A local average in the hard-core lattice gas on the prismatic pentagonal lattice with two types of bond

The infinite prismatic pentagonal lattice has sites A, B and C in each cell (x,y). With a bare letter meaning cell 0, the bonds of type 1 are the translates of A–B, A–B(−1,0) and C–C(1,0); those of type 2 are the translates of A–C(0,−1) and B–C. Each site holds n = 0 or 1 particles. The Boltzmann weight has a factor (1 − nᵢnⱼ) for each bond of type 1 and (1/8)^(nᵢnⱼ) for each bond of type 2. Bound ⟨nᵢ⟩ on site A, averaged over the lattice's symmetries, in any periodic Gibbs state.

Bounds are rounded outwards (lower ones down, upper ones up), and the gaps between them come from the printed numbers.

Averaging over lattice symmetries keeps a state Gibbs. In a Gibbs state any finite set of free sites has Boltzmann probabilities given its boundary (the Dobrushin–Lanford–Ruelle equations), but the boundary's distribution is unknown. So any quantity's average lies between its least and greatest conditional mean, and terms that average to zero by symmetry may be added to it first. The tables give these conditional means, with one boundary state for each distinct row of means, and in each ⟨X⟩ is the wanted average. Boundary states that break an exclusion, or leave the free sites no allowed state, cannot occur and are left out.

Let site 0 = A be free, with the boundary 1 = B, 2 = B(−1,0), 3 = C(0,−1). Take X = n₀ and Y = (n₁ + n₂)/2. By symmetry ⟨X⟩ = ⟨Y⟩.
boundary | odds 0:1 | X | Y | X − (1/5)(X − Y) | X − (1/3)(X − Y)
000 | 1:1 | 1/2 | 0 | 0.400 | 1/3
001 | 8:1 | 1/9 | 0 | 4/45 | 0.074
010 | 1:0 | 0 | 1/2 | 0.100 | 0.167
110 | 1:0 | 0 | 1 | 0.200 | 1/3
X − (1/5)(X − Y) is least at 001, so ⟨X⟩ ≥ 4/45. X − (1/3)(X − Y) is greatest at 000 and 110, so ⟨X⟩ ≤ 1/3.

Let sites 0 = C(0,−1) and 1 = A be free, with the boundary 2 = C(1,−1), 3 = C(−1,−1), 4 = B(0,−1), 5 = B, 6 = B(−1,0). Take X = n₁, Y = (n₅ + n₆)/2, V = n₀ and W = (n₂ + n₃)/2. By symmetry ⟨X⟩ = ⟨Y⟩ and ⟨V⟩ = ⟨W⟩.
boundary | odds 00:01:10:11 | X | Y | V | W | X − (5/12)(X − Y) | X − (5/16)(X − Y) + (1/31)(V − W)
00000 | 8:8:8:1 | 9/25 | 0 | 9/25 | 0 | 0.210 | 0.259
00001 | 1:0:1:0 | 0 | 1/2 | 1/2 | 0 | 5/24 | 0.172
00011 | 1:0:1:0 | 0 | 1 | 1/2 | 0 | 0.417 | 163/496
00100 | 64:64:8:1 | 65/137 | 0 | 9/137 | 0 | 0.277 | 0.328
00101 | 8:0:1:0 | 0 | 1/2 | 1/9 | 0 | 5/24 | 0.160
00111 | 8:0:1:0 | 0 | 1 | 1/9 | 0 | 0.417 | 0.316
01000 | 1:1:0:0 | 1/2 | 0 | 0 | 1/2 | 0.292 | 0.328
01001 | 1:0:0:0 | 0 | 1/2 | 0 | 1/2 | 5/24 | 0.140
01011 | 1:0:0:0 | 0 | 1 | 0 | 1/2 | 0.417 | 0.296
11000 | 1:1:0:0 | 1/2 | 0 | 0 | 1 | 0.292 | 0.311
11001 | 1:0:0:0 | 0 | 1/2 | 0 | 1 | 5/24 | 0.124
11011 | 1:0:0:0 | 0 | 1 | 0 | 1 | 0.417 | 0.280
X − (5/12)(X − Y) is least at 00001, 00101 and two other rows, so ⟨X⟩ ≥ 5/24. X − (5/16)(X − Y) + (1/31)(V − W) is greatest at 00011, so ⟨X⟩ ≤ 163/496.

Let sites 0 = B(−1,0) and 1 = A be free, with the boundary 2 = A(−1,0), 3 = C(−1,0), 4 = B, 5 = C(0,−1). Take X = (n₀ + n₁)/2 and Y = (n₂ + n₄)/2. By symmetry ⟨X⟩ = ⟨Y⟩.
boundary | odds 00:01:10 | X | Y | X − (1/10)(X − Y) | X − (1/7)(X − Y)
0000 | 1:1:1 | 1/3 | 0 | 0.300 | 2/7
0001 | 8:1:8 | 9/34 | 0 | 0.238 | 0.227
0010 | 1:0:1 | 1/4 | 1/2 | 0.275 | 2/7
0101 | 8:1:1 | 1/10 | 0 | 9/100 | 0.086
0110 | 8:0:1 | 1/18 | 1/2 | 0.100 | 0.119
1010 | 1:0:0 | 0 | 1 | 0.100 | 0.143
X − (1/10)(X − Y) is least at 0101, so ⟨X⟩ ≥ 9/100. X − (1/7)(X − Y) is greatest at 0000 and 0010, so ⟨X⟩ ≤ 2/7.

Let sites 0 = B(0,−1), 1 = C(0,−1) and 2 = A be free, with the boundary 3 = A(0,−1), 4 = A(1,−1), 5 = C(1,−1), 6 = C(−1,−1), 7 = B, 8 = B(−1,0). Take X = (n₀ + n₂)/2, Y = (n₃ + n₄ + n₇ + n₈)/4, V = n₁ and W = (n₅ + n₆)/2. By symmetry ⟨X⟩ = ⟨Y⟩ and ⟨V⟩ = ⟨W⟩.
boundary | odds 000:001:010:011:100:101:110:111 | X | Y | V | W | X − (8/17)(X − Y) + (1/59)(V − W) | X − (3/11)(X − Y) + (1/11)(V − W)
000000 | 64:64:64:8:64:64:8:1 | 137/337 | 0 | 81/337 | 0 | 0.219 | 0.318
000001 | 8:0:8:0:8:0:1:0 | 9/50 | 1/4 | 9/25 | 0 | 0.219 | 0.232
000011 | 8:0:8:0:8:0:1:0 | 9/50 | 1/2 | 9/25 | 0 | 0.337 | 0.300
000100 | 1:1:0:0:1:1:0:0 | 1/2 | 0 | 0 | 1/2 | 0.256 | 7/22
000101 | 1:0:0:0:1:0:0:0 | 1/4 | 1/4 | 0 | 1/2 | 0.242 | 0.205
000111 | 1:0:0:0:1:0:0:0 | 1/4 | 1/2 | 0 | 1/2 | 0.359 | 0.273
001100 | 1:1:0:0:1:1:0:0 | 1/2 | 0 | 0 | 1 | 0.248 | 0.273
001101 | 1:0:0:0:1:0:0:0 | 1/4 | 1/4 | 0 | 1 | 0.233 | 0.159
001111 | 1:0:0:0:1:0:0:0 | 1/4 | 1/2 | 0 | 1 | 0.351 | 0.227
010001 | 1:0:1:0:0:0:0:0 | 0 | 1/2 | 1/2 | 0 | 0.244 | 0.182
010011 | 1:0:1:0:0:0:0:0 | 0 | 3/4 | 1/2 | 0 | 0.361 | 0.250
010101 | 1:0:0:0:0:0:0:0 | 0 | 1/2 | 0 | 1/2 | 0.227 | 0.091
010111 | 1:0:0:0:0:0:0:0 | 0 | 3/4 | 0 | 1/2 | 0.344 | 0.159
011101 | 1:0:0:0:0:0:0:0 | 0 | 1/2 | 0 | 1 | 219/1003 | 0.045
011111 | 1:0:0:0:0:0:0:0 | 0 | 3/4 | 0 | 1 | 0.336 | 0.114
110011 | 1:0:1:0:0:0:0:0 | 0 | 1 | 1/2 | 0 | 0.479 | 7/22
110111 | 1:0:0:0:0:0:0:0 | 0 | 1 | 0 | 1/2 | 0.462 | 0.227
111111 | 1:0:0:0:0:0:0:0 | 0 | 1 | 0 | 1 | 0.454 | 0.182
X − (8/17)(X − Y) + (1/59)(V − W) is least at 011101, so ⟨X⟩ ≥ 219/1003. X − (3/11)(X − Y) + (1/11)(V − W) is greatest at 000100 and 110011, so ⟨X⟩ ≤ 7/22.

Using every such identity gives a linear program for the boundary states' probabilities. Each row below adds one set of free sites, which replaces any that it contains. Gaps are relative to |⟨nᵢ⟩|, which is 0.250 at the last row's midpoint.
region added | unknowns | ⟨nᵢ⟩ ≥ | ⟨nᵢ⟩ ≤ | gap | time
each single site | 15 | 0.209 | 0.334 | 50% | 0.01 s
B(−1,0), A | 19 | 0.212 | 0.275 | 25% | 0.01 s
C(0,−1), A | 30 | 0.216 | 0.260 | 18% | 0.02 s
C, C(1,0) | 54 | 0.219 | 0.260 | 16% | 0.03 s
A, B, A(1,0) | 58 | 0.239 | 0.260 | 8.4% | 0.03 s
B(0,−1), C(0,−1), A | 62 | 0.242 | 0.260 | 7.2% | 0.03 s
B(−1,0), A, B, A(1,0) | 69 | 0.243 | 0.255 | 4.8% | 0.03 s
A, B, A(1,0), B(1,0), A(2,0) | 81 | 0.2462 | 0.2527 | 2.6% | 0.04 s
C(1,−1), A, B, A(1,0), B(1,0), A(2,0) | 100 | 0.2472 | 0.2519 | 1.9% | 0.05 s
B(−1,0), A, B, C, A(1,0), B(1,0), A(0,1) | 124 | 0.2478 | 0.2512 | 1.4% | 0.07 s

In row 10, the range is [0.1232, 0.3751] from one region and its own symmetries alone, [0.2387, 0.2568] with identities between single sites and [0.2470, 0.2515] with those between pairs. The largest shifts, in total variation, that each neighbour alone can cause in a site's distribution sum to as much as 2×1/2 + 2×7/18 ≈ 1.78, so Dobrushin's criterion does not apply. With the weight (1/8)^(nᵢnⱼ) changed to w^(nᵢnⱼ), row 10 gives [0.2454, 0.2490] at w = 1/15, [0.2507, 0.2540] at w = 1/5 and [0.2556, 0.2587] at w = 1/3.